Sharing the kinetic energy among the terms of the potential 2r^(3/2) + 0.25r³ + r⁶

In the continuum in three dimensions, H = −∇² + V(r) (ħ = 1, mass ½), with V(r) = 2r^(3/2) + 0.25r³ + r⁶. Bound the lowest level E for ℓ = 1, ℓ = 3 and ℓ = 5 by splitting H into three one-term problems. Errors, in brackets, are relative to the kinetic energy.

Bounds are rounded outwards (lower ones down, upper ones up), and the scaled levels ε are rounded down. Errors come from the printed numbers.

Give each term a share x of T = −∇². The lowest level of a sum is at least the sum of the lowest levels, which by scaling are 2^(4/7) x^(3/7) ε for 2r^(3/2), 0.25^(2/5) x^(3/5) ε for 0.25r³ and x^(3/4) ε for r⁶. Each ε is the level for coefficients of unit size. It depends on λ, where the centrifugal term is (λ² − ¼)/r². Validated node counts bound ε from below. The best shares make ⟨T⟩ equal in the pieces' own ground states. Next, λ²/r² can have its own shares y, so that a piece's kinetic part is proportional to x(−d²/dr² − 1/(4r²)) + yλ²/r², and its own λ is λ√(y/x). The best y make the pieces agree on ⟨1/r²⟩ too. Moments are uncertified, as is a piece's slack, which is its energy in the true state minus its lowest level. Errors are measured from the middle of the true level's interval.

For ℓ = 1, λ = 1.5, and the true level has 10.6298 < E < 10.6299, ⟨T⟩ ≈ 6.85 and ⟨1/r²⟩ ≈ 1.68. With ε = 4.25082, 6.19185 and 8.46549, equal shares give 3.945 + 1.840 + 3.714, or E ≥ 9.49 (17%), and ⟨T⟩ ≈ 5.07, 3.31 and 8.36. Shares 0.198, 0.0546 and 0.7474 give 3.1554 + 0.6213 + 6.8048, or E ≥ 10.581 (0.71%), with ⟨T⟩ ≈ 6.83, 6.83 and 6.83, and ⟨1/r²⟩ ≈ 1.86, 1.75 and 1.62. With both kinds of share:
term | x | y | own λ | ε | level | ⟨1/r²⟩ | share of slack
2r^(3/2) | 0.15 | 0.243 | 1.9092 | 4.85448 | 3.1993 | 1.68 | 76%
0.25r³ | 0.049 | 0.0593 | 1.6501 | 6.62357 | 0.6229 | 1.68 | 7%
r⁶ | 0.801 | 0.6977 | 1.3999 | 8.01616 | 6.7872 | 1.68 | 17%
This sums to E ≥ 10.609 (0.30%), so y removes 57% of the error. The radial function r exp(−½(r/b)²) has ⟨H⟩ ≈ 2.5/b² + 3.83537b^(3/2) + 1.12838b³ + 39.375b⁶. At b = 0.597 that is 7.014 + 1.769 + 0.240 + 1.783, so E ≤ 10.81 (2.6%). The radial function r exp(−½(r/b)^2.6) has ⟨H⟩ ≈ 4.03501/b² + 2.74125b^(3/2) + 0.554092b³ + 8.32792b⁶. At b = 0.767 that is 6.8589 + 1.8414 + 0.2500 + 1.6955, so E ≤ 10.646 (0.24%).

For ℓ = 3, λ = 3.5, and the true level has 21.9108 < E < 21.9109, ⟨T⟩ ≈ 14.9 and ⟨1/r²⟩ ≈ 0.887. With ε = 7.10007, 12.2734 and 18.9027, equal shares give 6.59 + 3.65 + 8.29, or E ≥ 18.5 (23%), and ⟨T⟩ ≈ 8.47, 6.56 and 18.7. Shares 0.125, 0.0433 and 0.8317 give 4.3275 + 1.0716 + 16.4626, or E ≥ 21.861 (0.33%), with ⟨T⟩ ≈ 14.8, 14.8 and 14.8, and ⟨1/r²⟩ ≈ 0.955, 0.921 and 0.876. With both kinds of share:
term | x | y | own λ | ε | level | ⟨1/r²⟩
2r^(3/2) | 0.077 | 0.144 | 4.7863 | 8.83065 | 4.3731 | 0.888
0.25r³ | 0.035 | 0.0467 | 4.0429 | 14.0289 | 1.0781 | 0.888
r⁶ | 0.888 | 0.8093 | 3.3413 | 17.9812 | 16.4486 | 0.888
This sums to E ≥ 21.899 (0.080%), so y removes 76% of the error. The radial function r³ exp(−½(r/b)^2.6) has ⟨H⟩ ≈ 8.09538/b² + 3.95365b^(3/2) + 1.07309b³ + 25.5306b⁶. At b = 0.738 that is 14.8636 + 2.5066 + 0.4313 + 4.1248, so E ≤ 21.927 (0.11%).

For ℓ = 5, λ = 5.5, and the true level has 35.36774 < E < 35.36775, ⟨T⟩ ≈ 24.6 and ⟨1/r²⟩ ≈ 0.657. With ε = 9.76623, 18.9161 and 31.7192, equal shares give 9.06 + 5.62 + 13.91, or E ≥ 28.5 (28%), and ⟨T⟩ ≈ 11.7, 10.1 and 31.3. Shares 0.0901, 0.0361 and 0.8738 give 5.1733 + 1.4809 + 28.6669, or E ≥ 35.321 (0.19%), with ⟨T⟩ ≈ 24.6, 24.6 and 24.6, and ⟨1/r²⟩ ≈ 0.695, 0.677 and 0.652. With both kinds of share:
term | x | y | own λ | ε | level | ⟨1/r²⟩
2r^(3/2) | 0.051 | 0.101 | 7.7400 | 12.6145 | 5.23587 | 0.655
0.25r³ | 0.027 | 0.0384 | 6.5591 | 22.6091 | 1.48689 | 0.657
r⁶ | 0.922 | 0.8606 | 5.3137 | 30.4364 | 28.63792 | 0.657
This sums to E ≥ 35.3606 (0.029%), so y removes 85% of the error. The radial function r⁵ exp(−½(r/b)^2.7) has ⟨H⟩ ≈ 13.620615/b² + 4.66839b^(3/2) + 1.45111b³ + 42.3398b⁶. At b = 0.744 that is 24.6066 + 2.9959 + 0.5976 + 7.1810, so E ≤ 35.382 (0.058%).